Temple and Schur bounds for Mn₃Cr as a three-armed star

Sites 1, 3, 4 are Mn²⁺ (s = 5/2); site 2 is Cr³⁺ (s = 3/2). H = Σ J Sᵢ·Sⱼ over 3 bonds (model values, cm⁻¹):
J = 12 on 1–2
J = 2 on 1–3, 1–4
Bound E(S), the lowest energy of total spin S, and find the ground state's spin.

Bounds are rounded outwards (lower ones down, upper ones up), and the terms of Schur's sum are rounded up. Errors and differences come from the printed numbers.

With S(…) summing spins, H is H₀ = 12 S₁·S₂ + 2 S(1,2)·S(3,4) plus V = −2 S₂·S₃ − 2 S₂·S₄. If S(1,2) and S(3,4) have spins a and b, H₀ has Kambe's levels ε = 5 a(a+1) − b(b+1) + S(S+1) − 75. Piece by piece,
  −2 S₂·S₃ ≥ −2×(3/2)×(5/2) = −7.5
  −2 S₂·S₄ ≥ −2×(3/2)×(5/2) = −7.5
So V ≥ −7.5 − 7.5 = −15.

By Weyl, a sector's nth level is at least its nth ε − 15; ρ is this bound for n = 2. Its first Kambe state has ⟨H⟩ = η ≥ E, where each bond of V adds J × projection factors × the dot product of the groups it joins. V's squared elements w to other states follow from 6j symbols, and only nonzero ones are listed. Temple gives E ≥ η − Σw/(ρ − η) if η < ρ. The Schur complement gives E ≥ L if L < ρ and Σ w/(ε − 15 − L) ≤ η − L.

S = 4, 18 multiplets: (a, b) = (1, 5) at ε = −75, (1, 4) at −65, (1, 3) at −57, (2, 5) at −55, …
  η = −75 − 2×(−3/4)×(1/2)×(−6) − 2×(−3/4)×(1/2)×(−6) = −84, and ρ = −80.
  To (2, 5) at −55: w = (−2 − 2)²×189/40 = 75.6
  Temple: E ≥ −84 − 75.6/4 ≥ −102.90, worse than Weyl's −90.
  Schur: L = −88.17 works, as 75.6/18.17 ≤ 4.161 ≤ 4.17.

S = 3, 19 multiplets: (a, b) = (1, 4) at ε = −73, (1, 3) at −65, (2, 5) at −63, (1, 2) at −59, …
  η = −73 − 2×(−3/4)×(1/2)×(−5) − 2×(−3/4)×(1/2)×(−5) = −80.5, and ρ = −80.
  To (2, 4) at −53: w = (−2 − 2)²×189/64 = 47.25
  Temple: E ≥ −80.5 − 47.25/0.5 ≥ −175.00, worse than Weyl's −88.
  Schur: L = −83.55 works, as 47.25/15.55 ≤ 3.039 ≤ 3.05.

S = 2, 17 multiplets: (a, b) = (1, 3) at ε = −71, (1, 2) at −65, (1, 1) at −61, (2, 4) at −59, …
  η = −71 − 2×(−3/4)×(1/2)×(−4) − 2×(−3/4)×(1/2)×(−4) = −77, and ρ = −80.
  To (2, 3) at −51: w = (−2 − 2)²×63/40 = 25.2
  Temple fails, as η ≥ ρ.
  Schur: L = −80.01 works, as 25.2/14.01 ≤ 1.799 ≤ 3.01. Only L < ρ stops L from rising, although V doesn't couple the first state to the second.

S = 1, 12 multiplets: (a, b) = (1, 2) at ε = −69, (1, 1) at −65, (1, 0) at −63, (2, 3) at −55, …
  η = −69 − 2×(−3/4)×(1/2)×(−3) − 2×(−3/4)×(1/2)×(−3) = −73.5, and ρ = −80.
  To (2, 2) at −49: w = (−2 − 2)²×189/320 = 9.45
  Temple fails, as η ≥ ρ.
  Schur: L = −80.01 works, as 9.45/16.01 ≤ 0.591 ≤ 6.51. Only L < ρ stops L from rising, although V doesn't couple the first state to the second.

Diagonalization certifies −86.39037 ≤ E(4) ≤ −86.39036. Errors from that upper end, relative to η − E ≈ −84 + 86.39036 = 2.39036, with Schur and Ritz keeping the lowest Kambe states exactly:
  Weyl: ≥ −90 (151%)
  Temple: ≥ −102.90 (691%)
  1 to 3 states: ≥ −88.17 (74%), ≤ −84 (100%)
  5 states: ≥ −86.426 (1.5%), ≤ −86.315 (3.2%)
  9 states: ≥ −86.39050 (<0.01%), ≤ −86.38994 (0.018%)
Second-order perturbation theory, −84 − 75.6/20 ≈ −87.78, is too low by 58% of η − E.

For other spins Weyl gives E(0) ≥ −82 from (1, 1), E(5) ≥ −80 from (1, 5), E(6) ≥ −68 from (1, 5), and no less for the rest. So S = 4 is lowest, by between −83.55 + 86.39036 = 2.84036 and −80.5 + 86.39037 = 5.89037 cm⁻¹.